Critical couplings of the tail (r − 2)²/r⁸ outside a hard core, from Birman–Schwinger traces

In the continuum in three dimensions, H = −∇² − g v(r) (ħ = 1, mass ½), with v(r) = (r − 2)²/r⁸ outside a hard core at r = 1, where the wavefunction vanishes. Bound states with ℓ = 3 appear at couplings g₁ < g₂ < …. Bound the first two from the sums Tₙ = Σⱼ gⱼ⁻ⁿ, then repeat for ℓ = 4 and for ℓ = 5.

Bounds are rounded outwards (lower ones down, upper ones up). Percentages come from the printed numbers.

At zero energy the decaying radial function is f/r⁴, with f″ − 6f′/r = −g v f and f(∞) = 1. It fits the core when the Jost function D(g) = f(1) vanishes. In f = Σ(−g)ⁿfₙ, with f₀ = 1, the step from v fₙ to fₙ₊₁ turns r^(−p) into r^(2−p)/((p − 2)(p + 5)). With D = Σ(−g)ⁿdₙ:

v f₀ = 1/r⁶ − 4/r⁷ + 4/r⁸
f₁ = 1/(44r⁴) − 1/(15r⁵) + 2/(39r⁶)
d₁ = 1/44 − 1/15 + 2/39 = 21/2860 ≈ 0.007342657
v f₁ = 1/(44r¹⁰) − 26/(165r¹¹) + 877/(2145r¹²) − 92/(195r¹³) + 8/(39r¹⁴)
f₂ = 1/(5280r⁸) − 13/(11880r⁹) + 877/(364650r¹⁰) − 46/(19305r¹¹) + 2/(2223r¹²)
d₂ = 1/5280 − 13/11880 + 877/364650 − 46/19305 + 2/2223 = 5669/332560800 ≈ 0.00001704651
d₃ ≈ 1.943402×10⁻⁸, d₄ ≈ 1.323532×10⁻¹¹, d₅ ≈ 6.020392×10⁻¹⁵, d₆ ≈ 1.965610×10⁻¹⁸

Decimals are shown rounded, and later steps use unrounded values. D is the determinant Π(1 − g/gⱼ) of a positive kernel, so T₁ = d₁, T₂ = d₁T₁ − 2d₂, and so on by Newton's identities:

T₂ = 441/8179600 − 5669/166280400 = 11783/594452430 ≈ 0.00001982160
T₃ = 82481/566711316600 − 39683/317041296000 + 1311083/22487761296000 ≈ 7.867865×10⁻⁸
T₄ ≈ 5.777103×10⁻¹⁰ − 3.378891×10⁻¹⁰ + 1.426974×10⁻¹⁰ − 5.294129×10⁻¹¹ ≈ 3.295773×10⁻¹⁰
T₅ ≈ 1.396910×10⁻¹², T₆ ≈ 5.938001×10⁻¹⁵

Positivity means Tₙ^(−1/n) < g₁ < Tₙ₋₁/Tₙ. By Bonferroni's inequalities, the first zero of D cut off at order n is a lower bound for odd n and an upper one for even n. A validated node count gives 235.01003 < g₁ < 235.01004, and brackets give each printed bound's relative error, from the middle of that interval.

n | Tₙ^(−1/n) | Tₙ₋₁/Tₙ | zero at order n
1 | 136 (42%) | none | 136 (42%)
2 | 224 (4.7%) | 371 (58%) | none
3 | 233.3 (0.73%) | 252 (7.2%) | 221 (6.0%)
4 | 234.69 (0.14%) | 238.8 (1.6%) | 237.2 (0.93%)
5 | 234.945 (0.028%) | 235.94 (0.40%) | 234.85 (0.068%)
6 | 234.995 (0.0064%) | 235.25 (0.10%) | 235.0195 (0.0040%)

Four traces also define a 2×2 Ritz problem, (T₁ − gT₂)(T₃ − gT₄) = (T₂ − gT₃)², or g² − 2512.799g + 539727.8 = 0. Its roots G₁ ≈ 237.178 and G₂ ≈ 2275.6 give g₁ ≤ 237.2, 1.7 times closer than T₃/T₄, and g₂ ≤ 2276. Taking G₂⁻⁴ ≈ 3.73×10⁻¹⁴ out of T₄ raises that trace's bound from 234.6986 to g₁ ≥ 234.7053, which removes 2.2% of its error. Taking G₁⁻² ≈ 0.000017777 out of T₂ gives g₂ ≥ 699, which is 21% below the node count's g₂ ≈ 880.15.

For ℓ = 4, the divisor is (p − 2)(p + 7):
v f₀ = 1/r⁶ − 4/r⁷ + 4/r⁸
f₁ = 1/(52r⁴) − 2/(35r⁵) + 2/(45r⁶)
d₁ = 1/52 − 2/35 + 2/45 = 107/16380 ≈ 0.006532357
v f₁ = 1/(52r¹⁰) − 61/(455r¹¹) + 1433/(4095r¹²) − 128/(315r¹³) + 8/(45r¹⁴)
f₂ = 1/(7072r⁸) − 61/(73710r⁹) + 1433/(778050r¹⁰) − 32/(17325r¹¹) + 2/(2835r¹²)
d₂ = 1/7072 − 61/73710 + 1433/778050 − 32/17325 + 2/2835 = 503/35814240 ≈ 0.00001404469
d₃ ≈ 1.507082×10⁻⁸, d₄ ≈ 9.736024×10⁻¹²
T₂ = 11449/268304400 − 503/17907120 ≈ 0.00001458230
T₃ ≈ 9.5256758×10⁻⁸ − 9.1744941×10⁻⁸ + 4.5212466×10⁻⁸ ≈ 4.872428×10⁻⁸
T₄ ≈ 3.182844×10⁻¹⁰ − 2.048039×10⁻¹⁰ + 9.844798×10⁻¹¹ − 3.894410×10⁻¹¹ ≈ 1.729844×10⁻¹⁰
Then g² − 2825.681g + 711607.5 = 0, so 275.74 ≤ g₁ ≤ 279.5 and, from T₂, 749 ≤ g₂ ≤ 2547.

For ℓ = 5, the divisor is (p − 2)(p + 9):
v f₀ = 1/r⁶ − 4/r⁷ + 4/r⁸
f₁ = 1/(60r⁴) − 1/(20r⁵) + 2/(51r⁶)
d₁ = 1/60 − 1/20 + 2/51 = 1/170 ≈ 0.005882353
v f₁ = 1/(60r¹⁰) − 7/(60r¹¹) + 26/(85r¹²) − 91/(255r¹³) + 8/(51r¹⁴)
f₂ = 1/(9120r⁸) − 7/(10800r⁹) + 13/(8925r¹⁰) − 91/(61710r¹¹) + 2/(3519r¹²)
d₂ = 1/9120 − 7/10800 + 13/8925 − 91/61710 + 2/3519 ≈ 0.00001178744
d₃ ≈ 1.197276×10⁻⁸, d₄ ≈ 7.380720×10⁻¹²
T₂ = 1/28900 − 1602091/67957520400 ≈ 0.00001102719
T₃ ≈ 6.486581×10⁻⁸ − 6.933791×10⁻⁸ + 3.591829×10⁻⁸ ≈ 3.144619×10⁻⁸
T₄ ≈ 1.84977560×10⁻¹⁰ − 1.29982356×10⁻¹⁰ + 7.0428015×10⁻¹¹ − 2.9522881×10⁻¹¹ ≈ 9.590034×10⁻¹¹
Then g² − 3166.230g + 923236.4 = 0, so 319.56 ≤ g₁ ≤ 325.0 and, from T₂, 801 ≤ g₂ ≤ 2842.

In these two cases node counts give g₁ ≈ 276.24 and 320.32, and g₂ ≈ 956.87 and 1037.3, so g₂/g₁ goes from 3.75 to 3.46 and 3.24. Bargmann's 1/T₁ now falls short of g₁ by 45% and 47%, and T₂^(−1/2) by 5.2% and 6.0%. Since 325.0 < 699, the first ℓ = 5 level binds before the second ℓ = 3 level.